Making a bootstrap see the offset charge of a circuit of four Josephson junctions on three islands

Superconducting islands 1, 2 and 3 and the ground, 0, are joined by the junctions 1–0, 1–3, 2–3 and 3–0. A junction of the default area, 1, has capacitance C and Josephson energy 0.5, in units of e²/2C. A further capacitance C joins each of 1–0, 2–0 and 3–0. H = 4(n − g)ᵀc⁻¹(n − g) + V, where c is the capacitance matrix in units of C, nⱼ = −i ∂/∂φⱼ counts Cooper pairs, with no cut-off, the offset charges are g = (0.25, 0.5, 0.5), and
  V = −0.5 cos φ₁ − 0.5 cos φ₃ − 0.5 cos(φ₁ − φ₃) − 0.5 cos(φ₂ − φ₃).
Bound the ground energy E₀.

Bounds, including those on the charging energy, ε and the shift, are rounded outwards (lower ones down, upper ones up). Gaps and percentages come from the printed numbers.

Here c = [3, 0, −1; 0, 2, −1; −1, −1, 4], so the charging energy at g = 0 is (28n₁² + 8n₁n₂ + 16n₁n₃ + 44n₂² + 24n₂n₃ + 24n₃²)/19. With the offsets it is (112n₁² + 32n₁n₂ + 64n₁n₃ + 176n₂² + 96n₂n₃ + 96n₃² − 104n₁ − 232n₂ − 160n₃ + 111)/76. With uⱼ = exp(iφⱼ), n − g has the same commutators as n, so squares alone can't prove more than the ground energy at g = 0. But charges are integers, which makes each of these products P nonnegative:
  n₁(n₁ − 1), n₂(n₂ − 1), n₃(n₃ − 1), (n₁ + n₂)(n₁ + n₂ − 1), (n₁ + n₃)(n₁ + n₃ − 1), (n₂ + n₃ − 1)(n₂ + n₃ − 2), (n₁ − n₃)(n₁ − n₃ + 1), (n₁ − n₂)(n₁ − n₂ + 1), (n₂ − n₃)(n₂ − n₃ − 1), (n₁ + n₂ + n₃ − 1)(n₁ + n₂ + n₃ − 2)

Subtracting
  0.2n₁(n₁ − 1) + 1.7n₂(n₂ − 1)
leaves the charging energy (484n₁² + 160n₁n₂ + 320n₁n₃ + 234n₂² + 480n₂n₃ + 480n₃² − 444n₁ − 514n₂ − 800n₃ + 555)/380, which is at least 0.4602 for all real n. Its offset can only raise the energy, so E₀ ≥ 0.4602 + min ε, where ε is the local energy of any exp F under (242n₁² + 80n₁n₂ + 160n₁n₃ + 117n₂² + 240n₂n₃ + 240n₃²)/190 + V. Take
  F = 0.31 cos φ₁ + 0.26 cos φ₃ + 0.22 cos(φ₁ − φ₃) + 0.39 cos(φ₂ − φ₃)
  ∂₁F = −0.31 sin φ₁ − 0.22 sin(φ₁ − φ₃)
  ∂₂F = −0.39 sin(φ₂ − φ₃)
  ∂₃F = −0.26 sin φ₃ + 0.22 sin(φ₁ − φ₃) + 0.39 sin(φ₂ − φ₃)
  ε = (−728607 − 582640 cos φ₁ − 243360 cos φ₂ − 872968 cos φ₃ + 232562 cos 2φ₁ + 128960 cos(φ₁ + φ₃) − 612160 cos(φ₁ − φ₃) − 137280 cos(φ₁ − φ₂) − 987400 cos(φ₂ − φ₃) + 162240 cos 2φ₃ + 220968 cos(2φ₁ − φ₃) − 96720 cos(φ₁ + φ₂ − φ₃) + 183040 cos(φ₁ − 2φ₃) + 96720 cos(φ₁ − φ₂ + φ₃) + 243360 cos(φ₂ − 2φ₃) + 155848 cos(2φ₁ − 2φ₃) + 137280 cos(φ₁ + φ₂ − 2φ₃) + 177957 cos(2φ₂ − 2φ₃))/3800000
A sum of squares proves ε ≥ −0.83, so E₀ ≥ −0.3698. On the charge states (0, 0, 1), (0, 1, 0), (0, 1, 1), (1, 0, 0), (1, 0, 1), (1, 1, 0),
  H = [47/76, −0.25, 0, −0.25, −0.25, 0; −0.25, 55/76, −0.25, 0, 0, −0.25; 0, −0.25, 87/76, 0, 0, −0.25; −0.25, 0, 0, 119/76, −0.25, 0; −0.25, 0, 0, −0.25, 119/76, −0.25; 0, −0.25, −0.25, 0, −0.25, 1.25],
and the vector (1, 0.93, 0.37, 0.25, 0.31, 0.4) gives E₀ ≤ 0.25.

Level L imposes ⟨O†O⟩ ≥ 0 on products of up to L of V's exponentials, or up to L − 1 and one charge, and ⟨O†PO⟩ ≥ 0 on products of up to L − 1. The duals are checked exactly. The gap is the distance to the best upper bound, relative to the shift E₀(g) − E₀(0) ≈ 0.386.

L | free moments | lower bound without P | with P | gap | seconds
1 | 38 | −0.57 | −0.29 | 0.83 | 0.04
2 | 340 | −0.3685 | −0.0005 | 0.082 | 8

A trial state with all |nⱼ| ≤ 9 gives E₀ ≤ 0.031. At g = 0, the last bound without P and a similar trial state put E₀(0) in [−0.3685, −0.3555], so the shift lies in [0.3550, 0.3995]. At level 2 the heaviest term with P is about 1.5 O†PO, with P = n₂(n₂ − 1) and O ≈ 1 − 0.1u₂u₃⁻¹ − 0.1u₂⁻¹u₃, rounded to tenths and without any smaller terms.

kept at level 2 (selected cases) | lower bound | part of the full gain
no P | −0.3685 | 0%
only ⟨P⟩ ≥ 0 | −0.0857 | 76.8%
only single islands' P | −0.0021 | 99.6%
only P = n₁(n₁ − 1) | −0.3271 | 11.3%
only P = n₂(n₂ − 1) | −0.0508 | 86.3%
only P = n₃(n₃ − 1) | −0.3061 | 17.0%
only P = (n₁ + n₂)(n₁ + n₂ − 1) | −0.3426 | 7.0%
only P = (n₁ + n₃)(n₁ + n₃ − 1) | −0.3499 | 5.1%
only P = (n₂ + n₃ − 1)(n₂ + n₃ − 2) | −0.3685 | 0%
only P = (n₁ + n₂ + n₃ − 1)(n₁ + n₂ + n₃ − 2) | −0.3475 | 5.7%
everything | −0.0005 | 100%

The last optimum without P has ⟨n⟩ = g, and its least ⟨P⟩ is ⟨n₂(n₂ − 1)⟩ = −0.23, which no integer charge allows.

As the first offset varies:

g₁ | E₀, from level 2 and a trial state
0 | [−0.038, −0.013]
0.1 | [−0.034, −0.005]
0.2 | [−0.015, 0.016]
0.3 | [0.015, 0.047]
0.4 | [0.047, 0.075]